Weighted clusters for the spin-1/2 XY model on a six-coordinated trigonal net, J = (1, 0.8), Δ = 0

Spins 1/2 sit on an infinite six-coordinated trigonal net. Its 3D cell has three sites (A1 to A3), and A2(−1,0,−1) is A2 shifted by (−1,0,−1) cells. Each cell's nine bonds form two symmetry classes:
class 1, J₁ = 1: A1–A2, A1–A2(−1,0,−1), A1–A3(1,0,−1), A1–A3(0,1,−1), A2–A3(0,−1,0), A2–A3(0,0,1) (making separate nets)
class 2, J₂ = 0.8: A1–A2(0,1,−1), A1–A3, A2–A3(1,0,0) (making chains)
H = Σ J (SˣᵢSˣⱼ + SʸᵢSʸⱼ + Δ SᶻᵢSᶻⱼ) counts each bond once, with Δ = 0 and ħ = 1. Bound the ground-state energy per site, e.

Bounds are rounded outwards (lower ones down, upper ones up). Unless stated otherwise, gaps and percentages come from the printed numbers.

Let t₁, t₂ be the means of ⟨SˣSˣ + SʸSʸ⟩ over each class and z₁, z₂ those of ⟨SᶻSᶻ⟩ over each class. Then e = 2t₁ + 0.8 t₂. One bond splits by its total Sᶻ, with levels −0.5, 0.5, 0 in class 1; −0.4, 0.4, 0 in class 2. Term by term, e ≥ −2 × 0.5 − 0.4 = −1.4000.

Any state bounds e from above. These repeat a unit along the given cell vectors, perhaps with commuting or disjoint gates on top, so that interval arithmetic can evaluate them on the infinite lattice.
optimized unit | repeated by | e ≤
six unentangled spins | (1,1,0) (1,0,−1) (0,1,−1) | −0.7 + 10⁻⁶
six spins with 18 commuting gates exp(−iθSᶻSᶻ), one a bond, in local axes | (1,1,0) (1,0,−1) (0,1,−1) | −0.7344
one 16-site and one 2-site cluster | (1,1,−2) (1,0,1) (0,2,0) | −0.7162
one 16-site and one 2-site cluster joined by four 4-site and one 2-site gate | (1,1,−2) (1,0,1) (0,2,0) | −0.7262

For Anderson's cluster bound, spread one cell's total couplings, 6 for t₁, 2.4 for t₂, 0 for z₁ and 0 for z₂, over the matching terms in a cluster, to make an operator W. Averaged over its symmetry copies, ⟨W⟩ = 3e in the ground state, so e ≥ λ/3 for its lowest eigenvalue λ. The weights can be tuned, and other terms added with weights that cancel over equivalent places, since neither changes that average. These are six of 50 clusters tried with tuned weights, each the best trade-off of bound and simplicity in its size range, except IV, picked as a weaker contrast:
I, A1 with four of its six neighbours: A1, A3, A2(0,1,−1), A2(−1,0,−1), A3(1,0,−1)
II, A1 with its six neighbours: A1, A3, A2(0,1,−1), A2(−1,0,−1), A3(1,0,−1), A2, A3(0,1,−1)
III, A1 with its six neighbours and two further sites: A1, A3, A2(0,1,−1), A2(−1,0,−1), A3(1,0,−1), A2, A3(0,1,−1), A3(0,−1,0), A2(0,1,−2)
IV, a hexagon with three of its 21 neighbours: A1, A2, A3(1,0,0), A1(0,0,1), A2(0,1,0), A3, A2(−1,0,0), A3(0,0,1), A1(0,−1,1)
V, A1 with its six neighbours and four further sites: A1, A3, A2(0,1,−1), A2(−1,0,−1), A3(1,0,−1), A2, A3(0,1,−1), A2(0,0,−1), A3(0,0,−1), A3(−1,0,0), A2(1,1,−1)
VI, A1 with its six neighbours and six further sites: A1, A3, A2(0,1,−1), A2(−1,0,−1), A3(1,0,−1), A2, A3(0,1,−1), A2(0,0,−1), A3(0,0,−1), A1(0,1,−1), A1(0,−1,1), A3(−1,0,0), A2(1,1,−1)

The table has certified lower bounds on e, with the number of free weights in brackets. The gap is from a row's best bound to the best trial state's energy, relative to that energy's magnitude, 0.7344.
cluster | sites | bonds by class | equal weights | tuned weights | added pair terms | added four-site terms | gap | seconds
I | 5 | 2+2 | −0.8832 | none free | none free | none free | 20% | <0.1
II | 7 | 4+2 | −0.8092 | −0.8092 (2) | none free | none free | 10% | 0.3
III | 9 | 6+2 | −0.8564 | −0.8005 (4) | −0.7943 (6) | not run | 8.2% | 0.4
IV | 9 | 6+6 | −0.8533 | none free | none free | none free | 16% | 0.2
V | 11 | 8+4 | −0.8467 | −0.7924 (8) | −0.7841 (20) | not run | 6.8% | 1
VI | 13 | 10+6 | −0.8385 | −0.7874 (12) | −0.7755 (32) | not run | 5.6% | 4
On VI, tuned weights close 49% of the gap from −0.8385 and added pair terms 11%. The 7 sites of II beat the 9 of IV by 0.0441.

Number the sites of V from 1 to 11. Each row's terms share its weight evenly.
for | terms | equal weight | mean in a ground state of that W | tuned weight
t₁ | 1–4, 1–5 | 1.5 | −0.233 | 4.5
t₁ | 1–6, 1–7 | 1.5 | −0.302 | 1.2
t₁ | 2–8, 3–9 | 1.5 | −0.395 | −0.4
t₁ | 4–10, 5–11 | 1.5 | −0.384 | 0.7
t₂ | 1–2, 1–3 | 1.2 | −0.228 | 1.4
t₂ | 4–9, 5–8 | 1.2 | −0.246 | 1
z₁ | 1–4, 1–5 | 0 | −0.031 | −1.9
z₁ | 1–6, 1–7 | 0 | −0.060 | 1.2
z₁ | 2–8, 3–9 | 0 | −0.149 | 0.6
z₁ | 4–10, 5–11 | 0 | −0.137 | 0.1
z₂ | 1–2, 1–3 | 0 | −0.028 | 0.4
z₂ | 4–9, 5–8 | 0 | −0.046 | −0.4
Equal weights let t₁ be −0.395 on 2–8 but −0.233 on the equivalent 1–4. Tuning gives these two terms the weights −0.20 and 2.3, and both means become −0.286 in a mixture of the tuned W's lowest states. For total Sᶻ = 1/2, 3/2, 5/2, 7/2, 9/2, W's lowest levels are −2.3773, −2.3193, −2.1875, −1.9432, −1.4798, and no other sector goes below the least of them. With these rounded weights, interval Cholesky factorization proves W ≥ −2.3774, so e ≥ −0.7925. The table's −0.7924 comes from a separate certificate, with the weights tuned to seven decimals.

That optimum still tells apart operators that the lattice makes equivalent. Added terms equalize the sets (a), (b) and (c) in turn, each the best of up to four tried, using five of the twelve further free weights.
set | added terms | mean just before its turn | weight
(a) | SˣSˣ + SʸSʸ on 1–10, 1–11 | 0.236 | −0.4
(a) | SˣSˣ + SʸSʸ on 4–7, 5–6 | 0.268 | 0.4
(b) | SˣSˣ + SʸSʸ on 1–8, 1–9 | 0.240 | −1.5
(b) | SˣSˣ + SʸSʸ on 2–6, 3–7 | 0.272 | 1.3
(b) | SˣSˣ + SʸSʸ on 8–9 | 0.251 | 0.2
(c) | Sᶻ₁Sᶻ₈, Sᶻ₁Sᶻ₉ | −0.006 | −1
(c) | Sᶻ₃Sᶻ₇, Sᶻ₂Sᶻ₆ | 0.001 | 0.8
(c) | Sᶻ₈Sᶻ₉ | 0.001 | 0.2
The twelve earlier weights are now 2.8, 3.2, −0.2, 0.2, 2.5, −0.1, 0.1, −0.4, 0.3, 0, −0.2, 0.2. With this rounding, W ≥ −2.3570, so e ≥ −0.7857, a gain of 0.0068. With unrounded weights, the three steps bring 51%, 29% and 20% of the gain. The table's −0.7841 comes from a separate certificate, with all 20 free weights tuned to seven decimals.

The best lower bound is the table's entry for VI with added pair terms, whose certificate isn't printed. So −0.7755 ≤ e ≤ −0.7344, which is 0.0344 to 0.0755 below the unentangled state's −0.7. Quantum Monte Carlo on 1536 sites at temperature 1/40 gives an uncertified −0.7377 ± 0.0002, 92% of the way from the lower bound to the upper.
uncertified mean | optimum of cluster VI | best trial state | difference × coefficient in e
t₁ | −0.2803 | −0.2643 | 0.0320
t₂ | −0.2686 | −0.2572 | 0.0091
z₁ | −0.0366 | −0.0256 | 0.0000
z₂ | −0.0282 | −0.0196 | 0.0000
The last column adds up to 0.0411, which is cluster VI's gap.

Retuning cluster V, without added terms, at other values of Δ gives these bounds, beside its uncertified means:
Δ | e ≥ | t₁ | t₂ | z₁ | z₂
−0.6 | −0.7306 | −0.28 | −0.28 | −0.03 | −0.03
−0.4 | −0.7494 | −0.28 | −0.28 | −0.04 | −0.03
−0.2 | −0.7699 | −0.29 | −0.28 | −0.04 | −0.03
0.2 | −0.8167 | −0.29 | −0.27 | −0.05 | −0.04
0.4 | −0.8426 | −0.29 | −0.27 | −0.05 | −0.04
0.8 | −0.9001 | −0.28 | −0.26 | −0.06 | −0.05
Used as a trial state at another Δ, the original ground state has energy e + (2z₁ + 0.8 z₂)(Δ), which can't be below that row's bound. Since e ≤ −0.7344, Δ = 0.8 gives 2z₁ + 0.8 z₂ ≥ (−0.9001 + 0.7344)/0.8 ≥ −0.208 and Δ = −0.6 gives 2z₁ + 0.8 z₂ ≤ (−0.7306 + 0.7344)/(−0.6) ≤ −0.006.